A sum of squares for two coupled anharmonic coordinates

(a) A particle in two dimensions has H = −∇² + V with V = x⁴/2 + 2y⁴ − x²y/2 + y²/4 (ħ²/2m = 1). E₀ is its lowest energy. Enclose E₀ between a sum of squares and a Gaussian.
(b) As in (a), with V = x⁴/2 + 2y⁴ − x²y/2 + 2y².
(c) As in (a), with V = x⁴/2 + 2y⁴ − x²y/2 + 4y².

Bounds are rounded outwards (lower ones down, upper ones up). Gaps and percentages come from the rounded numbers as printed.

(a) For any real vector field W, H = ΣAᵢ†Aᵢ + U with Aᵢ = ∂ᵢ + Wᵢ and U = V + div W − |W|². So E₀ ≥ min U.

W = (x, y) has div W = 2 and |W|² = x² + y², so
  U = x⁴/2 + 2y⁴ − x²y/2 − x² − 3y²/4 + 2
    = (1/2)(x² − y/2 − 1)² + 2(y² − 7/16)² + (7/8)(y − 2/7)² + 937/896
and E₀ ≥ 937/896 > 1.045.

W = (2x/3, 4y/3) has div W = 2 and |W|² = 4x²/9 + 16y²/9, so
  U = x⁴/2 + 2y⁴ − x²y/2 − 4x²/9 − 55y²/36 + 2
    = (1/2)(x² − y/2 − 4/9)² + 2(y² − 4/9)² + (1/8)(y − 8/9)² + 38/27
and E₀ ≥ 38/27 > 1.407.

W = (5x/6, 7y/6 − 1/6) has div W = 2 and |W|² = 25x²/36 + 49y²/36 − 7y/18 + 1/36, so
  U = x⁴/2 + 2y⁴ − x²y/2 − 25x²/36 − 10y²/9 + 7y/18 + 71/36
    = (1/2)(x² − y/2 − 25/36)² + 2(y² − 13/36)² + (5/24)(y + 1/10)² + 4757/3240
and E₀ ≥ 4757/3240 > 1.468.

W = (4x/5, 6y/5 − x²/5) has div W = 2 and |W|² = x⁴/25 − 12x²y/25 + 16x²/25 + 36y²/25, so
  U = 23x⁴/50 + 2y⁴ − x²y/50 − 16x²/25 − 119y²/100 + 2
    = (23/50)(x² − y/46 − 16/23)² + 2(y² − 3/10)² + (9/920)(y − 32/45)² + 3583/2250
and E₀ ≥ 3583/2250 > 1.592.

Upper bound. Let ψ² be Gaussian with variances (α, β) and mean (0, y₀), so that its kinetic energy is 1/(4α) + 1/(4β). Here ⟨V⟩ = 3α²/2 + 2y₀⁴ + 12y₀²β + 6β² − y₀α/2 + y₀²/4 + β/4. With α = 1/2, β = 1/4 and y₀ = 0, E₀ ≤ (1/2 + 1) + (3/8 + 3/8 + 1/16) = 37/16 < 2.313.

So 1.592 ≤ E₀ ≤ 2.313, a gap of 32% of the zero-point energy. Numerically (uncertified) E₀ ≈ 2.2414. On the same scale the lower bounds 1.045, 1.407, 1.468 and 1.592 miss it by 53%, 37%, 35% and 29%, and the upper by 3.2%.

(b) W = (x, y) has div W = 2 and |W|² = x² + y², so
  U = x⁴/2 + 2y⁴ − x²y/2 − x² + y² + 2
    = (1/2)(x² − y/2 − 1)² + 2y⁴ + (7/8)(y − 2/7)² + 10/7
and E₀ ≥ 10/7 > 1.42.

W = (2x/3, 5y/3) has div W = 7/3 and |W|² = 4x²/9 + 25y²/9, so
  U = x⁴/2 + 2y⁴ − x²y/2 − 4x²/9 − 7y²/9 + 7/3
    = (1/2)(x² − y/2 − 4/9)² + 2(y² − 37/144)² + (1/8)(y − 8/9)² + 6925/3456
and E₀ ≥ 6925/3456 > 2.00.

W = (3x/4, 7y/4 − 1/16) has div W = 5/2 and |W|² = 9x²/16 + 49y²/16 − 7y/32 + 1/256, so
  U = x⁴/2 + 2y⁴ − x²y/2 − 9x²/16 − 17y²/16 + 7y/32 + 639/256
    = (1/2)(x² − y/2 − 9/16)² + 2(y² − 21/64)² + (1/8)(y − 1/4)² + 4331/2048
and E₀ ≥ 4331/2048 > 2.11.

W = (5x/6, 11y/6 − x²/8) has div W = 8/3 and |W|² = x⁴/64 − 11x²y/24 + 25x²/36 + 121y²/36, so
  U = 31x⁴/64 + 2y⁴ − x²y/24 − 25x²/36 − 49y²/36 + 8/3
    = (31/64)(x² − 4y/93 − 200/279)² + 2(y² − 55/144)² + (185/1116)(y − 10/111)² + 815051/383616
and E₀ ≥ 815051/383616 > 2.12.

Upper bound. Here ⟨V⟩ = 3α²/2 + 2y₀⁴ + 12y₀²β + 6β² − y₀α/2 + 2y₀² + 2β. With α = 1/2, β = 1/4 and y₀ = 0, E₀ ≤ (1/2 + 1) + (3/8 + 3/8 + 1/2) = 11/4 = 2.75.

So 2.12 ≤ E₀ ≤ 2.75, a gap of 23% of the zero-point energy. Numerically (uncertified) E₀ ≈ 2.689. On the same scale the lower bounds 1.42, 2.00, 2.11 and 2.12 miss it by 47%, 26%, 22% and 21%, and the upper by 2.3%.

(c) W = (x, y) has div W = 2 and |W|² = x² + y², so
  U = x⁴/2 + 2y⁴ − x²y/2 − x² + 3y² + 2
    = (1/2)(x² − y/2 − 1)² + 2y⁴ + (23/8)(y − 2/23)² + 34/23
and E₀ ≥ 34/23 > 1.478.

W = (2x/3, 2y) has div W = 8/3 and |W|² = 4x²/9 + 4y², so
  U = x⁴/2 + 2y⁴ − x²y/2 − 4x²/9 + 8/3
    = (1/2)(x² − y²/2 − 11/18)² + (15/8)(y² − 11/135)² + (1/2)(xy − x/2)² + x²/24 + 2998/1215
and E₀ ≥ 2998/1215 > 2.467.

W = (3x/4, 9y/4 − 1/20) has div W = 3 and |W|² = 9x²/16 + 81y²/16 − 9y/40 + 1/400, so
  U = x⁴/2 + 2y⁴ − x²y/2 − 9x²/16 − 17y²/16 + 9y/40 + 1199/400
    = (1/2)(x² − y/2 − 9/16)² + 2(y² − 59/192)² + (1/24)(y − 27/40)² + 48503/18432
and E₀ ≥ 48503/18432 > 2.631.

W = (5x/6, 13y/6 − x²/8) has div W = 3 and |W|² = x⁴/64 − 13x²y/24 + 25x²/36 + 169y²/36, so
  U = 31x⁴/64 + 2y⁴ + x²y/24 − 25x²/36 − 25y²/36 + 3
    = (31/64)(x² + 4y/93 − 200/279)² + 2(y² − 17/72)² + (139/558)(y + 25/417)² + 950693/360288
and E₀ ≥ 950693/360288 > 2.638.

Upper bound. Here ⟨V⟩ = 3α²/2 + 2y₀⁴ + 12y₀²β + 6β² − y₀α/2 + 4y₀² + 4β. With α = 2/5, β = 1/5 and y₀ = 0, E₀ ≤ (5/8 + 5/4) + (6/25 + 6/25 + 4/5) = 631/200 = 3.155.

So 2.638 ≤ E₀ ≤ 3.155, a gap of 17% of the zero-point energy. Numerically (uncertified) E₀ ≈ 3.1216. On the same scale the lower bounds 1.478, 2.467, 2.631 and 2.638 miss it by 53%, 21%, 16% and 15%, and the upper by 1.1%.